A two-dimensional trion with unlike holes: a moment bootstrap for the energy, and which identities to add

Particles 1, 2 and 3 move in the xy plane with masses 2, 4 and 1 and charges 1, 1 and −1, and their centre of mass is at rest. The distances of 1 and 2 from 3 are a and b, and from each other u. Throughout, ∇² stands for Σ∇ᵢ²/mᵢ and ∇f·∇g for Σ∇ᵢf·∇ᵢg/mᵢ, summed over the moving particles. E is the ground-state energy. In units with ħ = 1, in which the Coulomb energy of unit charges at unit distance is 1,
  H = −∇²/2 + V, with V = −1/a − 1/b + 1/u.
A large variational calculation gives E ≈ −1.71062 (computed), and the continuum starts at −1.6. The task is to prove a lower bound without a basis set.

The configurations are |a − b| ≤ u ≤ a + b. The cosines of the triangle's angles at 1, 2 and 3 are c₁ = (a² + u² − b²)/(2au), c₂ = (b² + u² − a²)/(2bu) and c = (a² + b² − u²)/(2ab). The lowest state is unique and has no nodes, so it is a function of a, b and u. With Δ = ∇²,
  |∇a|² = 3/2, |∇b|² = 5/4, |∇u|² = 3/4, ∇a·∇b = c, ∇a·∇u = c₁/2, ∇b·∇u = c₂/4, Δa = 3/(2a), Δb = 5/(4b), Δu = 3/(4u).

Let ψ be the lowest state, ⟨X⟩ the mean of X with weight |ψ|², and g = ∇ ln ψ. For any function f, ⟨f(H − E)⟩ = 0, which after integrating by parts reads
  ⟨f|g|²/2 + f(V − E) − Δf/4⟩ = 0.
For any vector field Y, integrating by parts gives
  ⟨Y·g + div Y/2⟩ = 0,
where div(h∇v) = ∇h·∇v + hΔv. Here Y and ∇f must stay bounded near the charges, have no jumps, and grow at most like a power, so that no boundary term is left. The bootstrap keeps a few of these identities, forgets that they come from a wave function, and allows any probability distribution of the configuration and of g that satisfies them. The bound is the lowest energy of any allowed distribution. An identity that this distribution already satisfies can't improve it alone. One that it violates may not either, if other distributions tie with it. To prove a bound, add the identities with multipliers, so that f and Y become sums, and κ multiplies the virial theorem, ⟨|g|²/2 − V′/2⟩ = 0, where V′ is the derivative of V with respect to a dilation, which multiplies each term by its degree in length. Completing the square in g gives
  ⟨f(V − E) − κV′/2 − Δf/4 + div Y/2 − |Y|²/(2(f + κ))⟩ ≤ 0, provided that f ≥ 0 and f + κ ≥ 0.
So if the function in these brackets is nowhere negative with E₀ in place of E, then (E − E₀)⟨f⟩ ≥ 0, and E ≥ E₀. “Proved” means that this was verified rigorously for all configurations by Bernstein subdivision. Proved bounds are rounded down, and the gaps and their percentages come from the bounds and E as printed. Limits are for ε → 0⁺, and a vanishing probability can still add to a mean that is large there. The distributions are rounded, so they meet even the kept identities only to within about 3% of their terms.

Each round scans a list of 29 simple identities for single additions, taking each f with its matching Y. It also looks for groups, by adding all the identities up to some degree and, if they gain, dropping the least useful in turn. It sets aside additions that gain too little, are numerically doubtful, or would bring more than 8 new identities or 20 in all. Of the rest it keeps the one with the largest estimate of ln(old gap/new gap)/(n + 1), even if another has a better bound. Here n is the number of identities added, and the gap is to the computed E. Any other additions shown are picked afterwards, and only if their bounds are worse and don't nearly tie. The tests on the distributions also come afterwards, and play no part in the choice.

Start with (1), (2) and (3):
  (1) f = 1: ⟨|g|²⟩/2 − ⟨1/a⟩ − ⟨1/b⟩ + ⟨1/u⟩ − E = 0.
  (2) Y = ∇a: ⟨∇a·g⟩ + 3⟨1/a⟩/4 = 0.
  (3) Y = ∇b: ⟨∇b·g⟩ + 5⟨1/b⟩/8 = 0.
With f = 1 and Y = 1.34∇a + 1.6∇b, E ≥ −5.1 is proved, which leaves a gap of 3.4 to the computed E.
The allowed distribution with the lowest energy is about this one (computed), which no wave function has:
  probability 1 at a = 1, b = 1/ε + 1, u = 1/ε (particle 2 far away, in line on the same side of 3), with g = −1.34∇a − 1.6∇b
  probability 5.3ε at a = 1 + ε, b = ε, u = 1 (particle 2 at 3, in line on the same side of 3), with g = −1.34∇a − 1.6∇b
  probability 3.8ε at a = ε, b = 1 + ε, u = 1 (particle 1 at 3, in line on the same side of 3), with g = −1.34∇a − 1.6∇b

Round 1. Some of the candidate identities, tested on this distribution with E = −5.1:
  (4) f = u: ⟨u|g|²⟩/2 − 3⟨1/u⟩/16 + 1 − ⟨u/a⟩ − ⟨u/b⟩ − E⟨u⟩ = 0.
    Here the left side tends to +∞.
  (5) Y = u∇b: ⟨u∇b·g⟩ + 5⟨u/b⟩/8 + ⟨c₂⟩/8 = 0.
    Here the left side tends to −∞.
  (6) Y = u∇u: ⟨u∇u·g⟩ + 3/4 = 0.
    Here the left side tends to +∞.
  (7) Y = b∇a: ⟨b∇a·g⟩ + 3⟨b/a⟩/4 + ⟨c⟩/2 = 0.
    Here the left side tends to −∞.
  (8) Y = b∇b: ⟨b∇b·g⟩ + 5/4 = 0.
    Here the left side tends to −∞.
  (9) f = a: ⟨a|g|²⟩/2 − 3⟨1/a⟩/8 − 1 − ⟨a/b⟩ + ⟨a/u⟩ − E⟨a⟩ = 0.
    Here the left side is 5.09 − 1.80 − 1.00 − 5.30 + 0 + 5.10 ≈ 2.09.
  (10) Y = a∇b: ⟨a∇b·g⟩ + 5⟨a/b⟩/8 + ⟨c⟩/2 = 0.
    Here the left side is −3.34 + 3.31 + 0.50 ≈ 0.47.
  (11) f = bu: ⟨bu|g|²⟩/2 − 3⟨b/u⟩/16 − 5⟨u/b⟩/16 − ⟨bu/a⟩ + ⟨b⟩ − ⟨u⟩ − ⟨c₂⟩/8 − E⟨bu⟩ = 0.
    Here the left side tends to +∞.
  (12) Y = bu∇a: ⟨bu∇a·g⟩ + 3⟨bu/a⟩/4 + ⟨bc₁⟩/4 + ⟨uc⟩/2 = 0.
    Here the left side tends to −∞.
  (13) Y = bu∇b: ⟨bu∇b·g⟩ + 5⟨u⟩/4 + ⟨bc₂⟩/8 = 0.
    Here the left side tends to −∞.
  (14) The virial theorem, from ⟨[H, G]⟩ = 0 for the generator G of dilations: ⟨|g|²⟩/2 − ⟨1/a⟩/2 − ⟨1/b⟩/2 + ⟨1/u⟩/2 = 0.
    Here the left side is 5.09 − 2.40 − 2.65 + 0 ≈ 0.04.
  (15) Y = ∇u: ⟨∇u·g⟩ + 3⟨1/u⟩/8 = 0.
    Here the left side is 0.270 + 0 ≈ 0.270.
Adding identities to those kept so far would give (computed):
  (4), (5), (6), (7), (8), (9) and (10): E ≥ −2.2
  (11), (12) and (13): no gain (meaning under about 1% of what is left to gain)
  (14): no gain
  (15): no gain
Keep (4), (5), (6), (7), (8), (9) and (10). Leaving one of them out would give, for example (computed):
  (4), (5), (6), (7), (8) and (9) alone: E ≥ −2.7
  (4), (5), (6), (7), (9) and (10) alone: E ≥ −3.4
With f = 1 + 1.1a + 1.52u and Y = (2 + 2.08b)∇a + (1.8 + 1.7a − 2b + 2.6u)∇b + 1.6u∇u, E ≥ −2.25 is proved, which leaves a gap of 0.54.
The allowed distribution with the lowest energy is about this one (computed), which no wave function has:
  probability 0.58 at a = 0.21, b = 0.98, u = 1.03 (98° apart as seen from 3), with g = −1.44∇a − 1.03∇b − 0.589∇u
  probability 0.42 at a = 0.86, b = 0.18, u = 0.68 (in line on the same side of 3), with g = −0.797∇a − 1.57∇b − 0.37∇u
  probability 0.27ε² at a = 1/ε², b = 1/ε² + 1/ε, u = 1/ε (both far away, in line on the same side of 3), with g = −1.89∇a + 0.27∇b
  probability 0.077ε² at a = 1/ε, b = 1/ε², u = 1/ε² + 1/ε (both far away, in line on opposite sides of 3), with g = −1.37∇a − 0.39∇b − 1.05∇u
  probability 0.066ε² at a = 1/ε + ε, b = ε, u = 1/ε (particle 2 at 3, particle 1 far away, in line on the same side of 3), with g = −1.64∇b − 0.611∇u

Round 2. Some of the candidate identities, tested on this distribution with E = −2.25:
  (16) Y = a∇a: ⟨a∇a·g⟩ + 3/2 = 0.
    Here the left side is −2.02 + 1.50 ≈ −0.52.
  (17) Y = u∇a: ⟨u∇a·g⟩ + 3⟨u/a⟩/4 + ⟨c₁⟩/4 = 0.
    Here the left side is −2.28 + 2.38 + 0.15 ≈ 0.25.
  (15) as above.
    Here the left side is −0.661 + 0.443 ≈ −0.218.
  (14) as above.
    Here the left side is 2.81 − 1.63 − 1.46 + 0.59 ≈ 0.31.
  (18) Y = b∇u: ⟨b∇u·g⟩ + 3⟨b/u⟩/8 + ⟨c₂⟩/8 = 0.
    Here the left side is −0.400 + 0.249 + 0.019 ≈ −0.132.
Adding identities to those kept so far would give (computed):
  (16): E ≥ −2.18
  (16) and (17): E ≥ −1.98
  (15): E ≥ −2.20
  (14): E ≥ −2.20
  (17): E ≥ −2.19
  (18): E ≥ −2.21
Keep (16) and (17). With f = 1 + 0.1a + 2.81u and Y = (1.45 − 1.7a + 1.78b + 2u)∇a + (1.7 + 1.8a − 1.7b + 2.9u)∇b + 2u∇u, E ≥ −2 is proved, which leaves a gap of 0.29.

Round 3. Some of the candidate identities:
  (19) Y = a∇u: ⟨a∇u·g⟩ + 3⟨a/u⟩/8 + ⟨c₁⟩/4 = 0.
  (20) f = b²: ⟨b²|g|²⟩/2 − 5/4 − ⟨b²/a⟩ + ⟨b²/u⟩ − ⟨b⟩ − E⟨b²⟩ = 0.
  (21) Y = b²∇a: ⟨b²∇a·g⟩ + 3⟨b²/a⟩/4 + ⟨bc⟩ = 0.
  (22) f = a²: ⟨a²|g|²⟩/2 − 3/2 − ⟨a²/b⟩ + ⟨a²/u⟩ − ⟨a⟩ − E⟨a²⟩ = 0.
  (23) Y = a²∇b: ⟨a²∇b·g⟩ + 5⟨a²/b⟩/8 + ⟨ac⟩ = 0.
Adding identities to those kept so far would give (computed):
  (15): E ≥ −1.948
  (18): E ≥ −1.977
  (19): E ≥ −1.976
  (14), (15), (19), (20), (21), (22) and (23): E ≥ −1.819
  (14): E ≥ −1.980
Keep (14), (15), (19), (20), (21), (22) and (23). Leaving one of them out would give, for example (computed):
  (15), (19), (20), (21), (22) and (23) alone: E ≥ −1.842
  (14), (15), (20), (21), (22) and (23) alone: E ≥ −1.840
With f = 1 + 0.4a + 3.78u + 0.71a² + 0.78b², Y = (2.926 − 1.4a + 2.4b + 2.46u + 1.2b²)∇a + (3.26 + 3.3a − 0.8b + 3.27u + 1.2a²)∇b + (−3.4 − 1.6a + 6u)∇u and κ = 2, E ≥ −1.824 is proved, which leaves a gap of 0.11.
One more round was tried, but did not end in a better proved bound.

With 19 identities, the gap is 3.3% of the first one.